The magnetization curve of the spin-(½, 3/2) XXZ chain with single-ion anisotropy

Each cell n ∈ ℤ has spins aₙ and bₙ of lengths ½ and 3/2 (ħ = 1), and

H = H₀ − h Sᶻ_total, with H₀ = Σₙ [aˣₙbˣₙ + aʸₙbʸₙ + bˣₙaˣₙ₊₁ + bʸₙaʸₙ₊₁ + 0.5 (aᶻₙbᶻₙ + bᶻₙaᶻₙ₊₁) − (bᶻₙ)²].

Bound M, the ground state's Sᶻ per cell, for h ≥ 0.

Bounds on energies, M and h are rounded outwards (lower ones down, upper ones up). Widths come from the printed bounds.

Let e(h) be the ground-state energy per cell. At h = 1.4, the translates of

K = aˣ₁bˣ₁ + aʸ₁bʸ₁ + bˣ₁aˣ₂ + bʸ₁aʸ₂ + 0.25 aᶻ₁bᶻ₁ + 0.25 aᶻ₂bᶻ₂ + 0.5 bᶻ₁aᶻ₂ − (bᶻ₁)² − 0.5 aᶻ₁ − 0.9 aᶻ₂ − 1.25 bᶻ₁ − 0.15 bᶻ₂

add up to H. The lowest sectors of K begin at −4.455 for total Sᶻ = 0 (14 states), −4.600 for 1 (12), −4.856 for 2 (8) and −4.849 for 3 (4). So e(1.4) ≥ −4.856.

Below, L ≤ e comes in the same way from clusters of up to seven spins, with the best added operator that cancels between translates. These are separate certificates, which are not printed, and L(1.4) = −4.8091 improves on the bound from K. A matrix-product state with ⟨H₀⟩ ≤ ε and magnetization m (both rounded safely) gives e ≤ U = ε − hm, rounded up. Reversing all spins shows that M ≥ 0 for h > 0. A ground state at h is a trial state at h′, so (h′ − h)M ≤ U(h) − L(h′), and the best h′ on each side gives the last column. A cluster certificate proves M = 2 for h > 2.292.

h | ε | m | U | L | proved M
0 | −3.4088 | 1 | −3.4088 | −3.40909 | within ±1.01
0.2 | −3.4088 | 1 | −3.6088 | −3.60909 | 0.9985 to 1.0003
0.4 | −3.4088 | 1 | −3.8088 | −3.80909 | 0.9992 to 1.0003
0.6 | −3.4088 | 1 | −4.0088 | −4.00909 | 0.99951 to 1.00038
0.8 | −3.4088 | 1 | −4.2088 | −4.20909 | 0.99963 to 1.00050
1 | −3.4088 | 1 | −4.4088 | −4.40909 | 0.9997 to 1.0008
1.2 | −3.4088 | 1 | −4.6088 | −4.6091 | 0.9997 to 1.0015
1.4 | −3.4088 | 1 | −4.8088 | −4.8091 | 0.99 to 1.15
1.6 | −3.0687 | 1.2227 | −5.025 | −5.037 | 1.07 to 1.38
1.8 | −2.7697 | 1.3991 | −5.288 | −5.301 | 1.25 to 1.54
2 | −2.4648 | 1.5595 | −5.5838 | −5.596 | 1.41 to 1.71
2.2 | −2.0372 | 1.7623 | −5.9142 | −5.9239 | 1.59 to 1.93
2.4 | −1.5 | 2 | −6.3 | −6.3 | 2

The trial energy −3.4088 − h exceeds L(0) by at most 0.00029 and L(1.4) by at most 0.0003, so 1 − 0.00029/h ≤ M ≤ 1 + 0.0003/(1.4 − h) in between. For 0.35 ≤ h ≤ 1.05, this keeps M within 0.9991 to 1.0009, where 1 is 1/2 of saturation. The trial state at h = 0 has, averaged over n, ⟨aᶻₙ⟩ = −0.389, ⟨bᶻₙ⟩ = 1.389, ⟨aˣₙbˣₙ + aʸₙbʸₙ⟩ = −0.386, ⟨bˣₙaˣₙ₊₁ + bʸₙaʸₙ₊₁⟩ = −0.386, ⟨aᶻₙbᶻₙ⟩ = −0.594, ⟨bᶻₙaᶻₙ₊₁⟩ = −0.594 and ⟨(bᶻₙ)²⟩ = 2.043.

At h = 0.8, the rows 0 and 1.4 give (−3.40909 + 4.2088)/0.8 ≤ M ≤ (−4.2088 + 4.8091)/0.6. That interval depends on the cluster (a run of sites in the order a₁, b₁, a₂, …) as follows. The row a₁…b₂ beats the −4.856 of K on the same cluster, because K has only simple weights and no other added operator.

best of up to three clusters of each length, by the sum of both L | L(0) | L(1.4) | M(0.8) | width, as a part of saturation | time
a₁b₁a₂ | −3.564 | −4.838 | 0.80 to 1.05 | 13% | 0.06 s
a₁…b₂ | −3.428 | −4.828 | 0.976 to 1.032 | 2.8% | 0.1 s
a₁…a₃ | −3.4116 | −4.8145 | 0.996 to 1.010 | 0.70% | 0.2 s
a₁…b₃ | −3.4108 | −4.8108 | 0.9975 to 1.0034 | 0.30% | 0.7 s
first table (up to 7 spins) | −3.40909 | −4.8091 | 0.99963 to 1.00050 | 0.044% | 7 s

The rounded table can't prove an exactly flat plateau, but it limits how wide one can be. A state of magnetization M has ⟨H₀⟩ ≥ L + hM for every row of the first table. To be a ground state it must lie at or below every trial energy, which is possible only between the fields listed here for chosen values of M.

M | ⟨H₀⟩ ≥ | lowest h | highest h
0 | −3.40909 | 0 | (−3.4088 + 3.40909)/1 ≤ 0.01
1 | −3.40909 | 0 | (−3.0687 + 3.40909)/(1.2227 − 1) ≤ 1.53